Order of two Bloch levels at k = (1/2, 0, 1/2) in a body-centred orthorhombic lattice with space group Immm

A particle in the infinite continuum has H = −∇² + V, with

V = 0.2 C₁ + 0.2 C₂ + 0.3 C₃
C₁ = cos x cos z
C₂ = cos 2z
C₃ = cos x cos y

The coordinates are the phases bᵢ·r of the conventional cell's reciprocal basis, so ∇² = ∂x² + 1.5∂y² + 0.5∂z², with energies in units of ħ²b₁²/2m. Reciprocal vectors G = (h, j, l) have integer entries with h + j + l even, and |G|² = h² + 1.5j² + 0.5l².

At Bloch vector k = (1/2, 0, 1/2), sector A is even under (x, y, z) → (−x, −y, −z) and (x, −y, z). Sector B is odd under (−x, −y, −z) and (−x, y, −z). Bound their lowest levels, E_A and E_B, and Δ = E_B − E_A.

Bounds are rounded outwards (lower ones down, upper ones up). Percentages and bounds on Δ come from the printed numbers.

Term by term V ≥ −(0.2×1 + 0.2×1 + 0.3×1) = −0.7, and subdividing the cell proves V ≥ v = −0.526.

Sector A has symmetrized waves of kinetic energy 0.375, 1.375, 1.875, …, of which eleven are needed.

function | kinetic energy t | mean square
f₁ = cos(x/2 + z/2) | 0.375 | 1/2
f₂ = cos(x/2 − 3z/2) | 1.375 | 1/2
f₃ = cos(x/2 − z/2) cos y | 1.875 | 1/4
f₄ = cos(3x/2 − z/2) | 2.375 | 1/2
f₅ = cos(x/2 + 3z/2) cos y | 2.875 | 1/4
f₆ = cos(3x/2 + 3z/2) | 3.375 | 1/2
f₇ = cos(x/2 + 5z/2) | 3.375 | 1/2
f₈ = cos(3x/2 + z/2) cos y | 3.875 | 1/4
f₉ = cos(3x/2 − 3z/2) cos y | 4.875 | 1/4
f₁₀ = cos(3x/2 − 5z/2) | 5.375 | 1/2
f₁₁ = cos(x/2 − 7z/2) | 6.375 | 1/2

C₁f₁ = (1/4) f₁ + (1/4) f₂ + (1/4) f₄ + (1/4) f₆
C₂f₁ = (1/2) f₂ + (1/2) f₇
C₃f₁ = (1/2) f₃ + (1/2) f₈
Vf₁ = 0.05 f₁ + 0.15 f₂ + 0.15 f₃ + 0.05 f₄ + 0.05 f₆ + 0.1 f₇ + 0.15 f₈
C₁f₂ = (1/4) f₁ + (1/4) f₄ + (1/4) f₇ + (1/4) f₁₀
C₂f₂ = (1/2) f₁ + (1/2) f₁₁
C₃f₂ = (1/2) f₅ + (1/2) f₉
Vf₂ = 0.15 f₁ + 0.05 f₄ + 0.15 f₅ + 0.05 f₇ + 0.15 f₉ + 0.05 f₁₀ + 0.1 f₁₁

So f₁ has energy θ = 0.375 + 0.05 = 0.425, and squared couplings (after normalization) w₂ = 0.15² = 0.0225, w₃ = 0.15²/2 = 0.01125, w₄ = 0.05² = 0.0025, w₆ = 0.05² = 0.0025, w₇ = 0.1² = 0.01 and w₈ = 0.15²/2 = 0.01125. Orthogonal to f₁ and f₂, H ≥ t + v ≥ 1.875 − 0.526 = 1.349. So E = 0.3809 is a lower bound if the Schur complement of H − E on f₁ and f₂ is nonnegative. Each other function lowers that by at most the product of its couplings over t + v − E, which leaves 1/2 × [[a, b], [b, c]], with
a = 0.0441 − 0.01125/0.9681 − 0.0025/1.4681 − 0.0125/2.4681 − 0.01125/2.9681 ≥ 0.02192
c = 0.9941 − 0.0025/1.4681 − 0.01125/1.9681 − 0.0025/2.4681 − 0.01125/3.9681 − 0.0025/4.4681 − 0.01/5.4681 ≥ 0.98044
|b| = |0.15 − 0.0025/1.4681 − 0.005/2.4681| ≤ 0.14628
As a > 0 and ac ≥ b², E_A ≥ 0.3809. From above, f₁ + u f₂ has energy (0.425 + 0.3 u + 1.375 u²)/(1 + u²), and u = −0.15 gives E_A ≤ 0.4019.

Sector B starts at t = 0.375, 1.375, 1.875, …, of which twelve are needed.

function | t | mean square
g₁ = sin(x/2 + z/2) | 0.375 | 1/2
g₂ = sin(x/2 − 3z/2) | 1.375 | 1/2
g₃ = sin(x/2 − z/2) cos y | 1.875 | 1/4
g₄ = sin(3x/2 − z/2) | 2.375 | 1/2
g₅ = sin(x/2 + 3z/2) cos y | 2.875 | 1/4
g₆ = sin(3x/2 + 3z/2) | 3.375 | 1/2
g₇ = sin(x/2 + 5z/2) | 3.375 | 1/2
g₈ = sin(3x/2 + z/2) cos y | 3.875 | 1/4
g₉ = sin(3x/2 − 3z/2) cos y | 4.875 | 1/4
g₁₀ = sin(x/2 − 5z/2) cos y | 4.875 | 1/4
g₁₁ = sin(x/2 + z/2) cos 2y | 6.375 | 1/4
g₁₂ = sin(3x/2 − z/2) cos 2y | 8.375 | 1/4

C₁g₁ = −(1/4) g₁ − (1/4) g₂ + (1/4) g₄ + (1/4) g₆
C₂g₁ = (1/2) g₂ + (1/2) g₇
C₃g₁ = −(1/2) g₃ + (1/2) g₈
Vg₁ = −0.05 g₁ + 0.05 g₂ − 0.15 g₃ + 0.05 g₄ + 0.05 g₆ + 0.1 g₇ + 0.15 g₈
C₁g₃ = −(1/4) g₃ − (1/4) g₅ + (1/4) g₈ + (1/4) g₉
C₂g₃ = (1/2) g₅ + (1/2) g₁₀
C₃g₃ = −(1/4) g₁ + (1/4) g₄ − (1/4) g₁₁ + (1/4) g₁₂
Vg₃ = −0.075 g₁ − 0.05 g₃ + 0.075 g₄ + 0.05 g₅ + 0.05 g₈ + 0.05 g₉ + 0.1 g₁₀ − 0.075 g₁₁ + 0.075 g₁₂

Here θ = 0.375 − 0.05 = 0.325, and w₂ = 0.05² = 0.0025, w₃ = 0.15²/2 = 0.01125, w₄ = 0.05² = 0.0025, w₆ = 0.05² = 0.0025, w₇ = 0.1² = 0.01 and w₈ = 0.15²/2 = 0.01125. Keeping g₁ and g₃, with E = 0.302 below 1.375 − 0.526:
a = 0.023 − 0.0025/0.547 − 0.0025/1.547 − 0.0125/2.547 − 0.01125/3.047 ≥ 0.00821
c = 0.7615 − 0.005625/1.547 − 0.00125/2.047 − 0.00125/3.047 − 0.00625/4.047 − 0.0028125/5.547 − 0.0028125/7.547 ≥ 0.75441
|b| = |−0.075 − 0.00375/1.547 − 0.00375/3.047| ≤ 0.07866
As a > 0 and ac ≥ b², E_B ≥ 0.302. From above, g₁ + u g₃ has energy (0.325 − 0.15 u + 0.9125 u²)/(1 + 0.5 u²), and u = 0.1 gives E_B ≤ 0.3176.

So far −0.0999 ≤ Δ ≤ −0.0633, which already puts B lower. Now let P project on a sector's n functions of least kinetic energy, listed above or not. Ritz's upper bound ignores the rest. Schur's lower bound keeps the couplings to them, but lowers V to −0.526 among them. Aronszajn's lowers W = V + 0.526 ≥ 0 to WP(PWP)⁻¹PW, and also bounds the second level, which Temple's inequality needs.

sector | n | Ritz (upper) | Schur | Aronszajn | Temple | (upper − best lower)/splitting | time
A | 1 | 0.425 | 0.357 | 0.363 | 0.304 | 77% | 7 ms
A | 3 | 0.3947 | 0.3855 | 0.3857 | 0.3705 | 11% | 9 ms
A | 7 | 0.3903 | 0.3865 | 0.3866 | 0.3789 | 4.6% | 8 ms
A | 17 | 0.3871151 | 0.3871059 | 0.3871059 | 0.3870427 | 0.011% | 9 ms
A | 41 | 0.38710658 | 0.38710656 | 0.38710656 | 0.38710645 | 2.5×10⁻⁵% | 14 ms
B | 1 | 0.325 | 0.299 | 0.300 | 0.249 | 31% | 6 ms
B | 3 | 0.316 | 0.304 | 0.304 | 0.288 | 15% | 8 ms
B | 7 | 0.3097 | 0.3056 | 0.3057 | 0.2980 | 4.9% | 9 ms
B | 17 | 0.306247 | 0.306236 | 0.306236 | 0.306166 | 0.014% | 9 ms
B | 41 | 0.30623691 | 0.30623690 | 0.30623690 | 0.30623686 | 1.2×10⁻⁵% | 14 ms

Hence −0.08086968 ≤ Δ ≤ −0.08086965, and B is lower. Among all the levels at this k (uncertified), E_A is band 2 and E_B is band 1.

First-order perturbation theory gives Δ = −0.1. Second order gives 0.425 − 0.0225/1 − 0.01125/1.5 − 0.0025/2 − 0.0125/3 − 0.01125/3.5 ≈ 0.38637 for A, which is provably too low, by about 0.91% of |Δ|. For B it gives 0.325 − 0.0025/1 − 0.01125/1.5 − 0.0025/2 − 0.0125/3 − 0.01125/3.5 ≈ 0.30637, which is provably too high, by about 0.16% of |Δ|.

Against E_A ≈ 0.387107, at n = 7 the Ritz value, 0.390289, is 0.003182 too high and the Schur bound, 0.386597, is 0.000510 too low. The omitted part of the state has mean kinetic energy 3.9 and mean potential −0.05 (uncertified), where the bound assumes −0.526. Giving every omitted function the least of their kinetic energies, 3.875, makes the Schur bound 0.386490, which multiplies its error by 1.2. Using the floor −0.7 instead makes the Schur bound 0.386371, which multiplies its error by 1.4.